Temple's inequality by Wick ordering in two dimensions

(a) A particle in two dimensions has H = −∇² + V with V = x⁴/10 + x²y²/2 + 2y⁴ + 4y² (ħ²/2m = 1). E₀ is its lowest energy. Enclose E₀ from the mean and variance of H in a Gaussian.
(b) As in (a), with V = x⁴ + x²y²/2 + 2y⁴ + 4y².

Bounds are rounded outwards (lower ones down, upper ones up), and energy variances are rounded up. Gaps and percentages come from the rounded numbers as printed.

(a) The ground state is unchanged by every reversal of coordinates that keeps V; let E₁ be the next such level. With V₀ = 4x²/9 + 49y²/9,
  V − V₀ = (1/10)(x² + 5y²/2 − 20/9)² + (11/8)(y² − 4/33)² − 458/891
V₀'s first such excited state is the one that grows as x² times its Gaussian, at 2/3 + 7/3 + 4/3 + 4/3 = 17/3, so E₁ ≥ 17/3 − 458/891 > 51/10 = ρ. If E₁ ≥ ρ, then (H − E₀)(H − ρ) ≥ 0, so a state of mean energy η < ρ and variance σ² gives Temple's bounds η − σ²/(ρ − η) ≤ E₀ ≤ η.

If a Gaussian φ² gives x the variance α, the Wick powers :x²: = x² − α, :x³: = x³ − 3αx and :x⁴: = x⁴ − 6αx² + 3α² are orthogonal, with ⟨(:xⁿ:)²⟩ = n!αⁿ. Mixed powers are their products. In them, the constant term of Hφ/φ is η and the rest gives σ².

Take φ = e^(−x²/2 − 3y²/2), with variances (1/2, 1/6). Then
  Hφ/φ = x⁴/10 + x²y²/2 + 2y⁴ − x² − 5y² + 4
    = (1/10):x⁴: + (1/2):x²y²: + 2:y⁴: − (37/60):x²: − (11/4):y²: + 59/20
  σ² = (1/10)²(3/2) + (1/2)²(1/36) + 2²(1/54) + (37/60)²(1/2) + (11/4)²(1/18) ≤ 0.707
with 59% of that from :y²:. So η = 59/20 and E₀ ≥ 59/20 − 0.707/(51/10 − 59/20) = 11271/4300 > 2.621.

Take φ = e^(−5x²/12 − 4y²/3), with variances (3/5, 3/16). Then
  Hφ/φ = x⁴/10 + x²y²/2 + 2y⁴ − 25x²/36 − 28y²/9 + 7/2
    = (1/10):x⁴: + (1/2):x²y²: + 2:y⁴: − (1733/7200):x²: − (101/180):y²: + 46003/16000
  σ² = (1/10)²(1944/625) + (1/2)²(81/1600) + 2²(243/8192) + (1733/7200)²(18/25) + (101/180)²(9/128) ≤ 0.227
with 52% of that from :y⁴:. So η = 46003/16000 and E₀ ≥ 46003/16000 − 0.227/(51/10 − 46003/16000) > 2.773.

So 2.773 ≤ E₀ ≤ 2.876, a gap of 3.6% of the zero-point energy. Numerically (uncertified) E₀ ≈ 2.8487. On the same scale the lower bounds 2.621 and 2.773 miss it by 8.0% and 2.7%, and the upper bounds 2.950 and 2.876 by 3.6% and 0.96%.

(b) With V₀ = 9x²/4 + 25y²/4,
  V − V₀ = (x² + y²/4 − 9/8)² + (31/16)(y² − 27/62)² − 405/248
V₀'s first such excited state is the one that grows as x² times its Gaussian, at 3/2 + 5/2 + 3 + 3 = 10, so E₁ ≥ 10 − 405/248 > 83/10 = ρ.

Take φ = e^(−x² − 3y²/2), with variances (1/4, 1/6). Then
  Hφ/φ = x⁴ + x²y²/2 + 2y⁴ − 4x² − 5y² + 5
    = :x⁴: + (1/2):x²y²: + 2:y⁴: − (29/12):x²: − (23/8):y²: + 85/24
  σ² = (3/32) + (1/2)²(1/144) + 2²(1/54) + (29/12)²(1/8) + (23/8)²(1/18) ≤ 1.36
with 54% of that from :x²:. So η = 85/24 and E₀ ≥ 85/24 − 1.36/(83/10 − 85/24) > 3.255.

Take φ = e^(−3x²/4 − 5y²/4), with variances (1/3, 1/5). Then
  Hφ/φ = x⁴ + x²y²/2 + 2y⁴ − 9x²/4 − 9y²/4 + 4
    = :x⁴: + (1/2):x²y²: + 2:y⁴: − (3/20):x²: + (19/60):y²: + 511/150
  σ² = (8/27) + (1/2)²(4/225) + 2²(24/625) + (3/20)²(2/9) + (19/60)²(2/25) ≤ 0.468
with 63% of that from :x⁴:. So η = 511/150 and E₀ ≥ 511/150 − 0.468/(83/10 − 511/150) = 91136/27525 > 3.311.

So 3.311 ≤ E₀ ≤ 3.407, a gap of 2.8% of the zero-point energy. Numerically (uncertified) E₀ ≈ 3.3796. On the same scale the lower bounds 3.255 and 3.311 miss it by 3.7% and 2.0%, and the upper bounds 3.542 and 3.407 by 4.8% and 0.81%.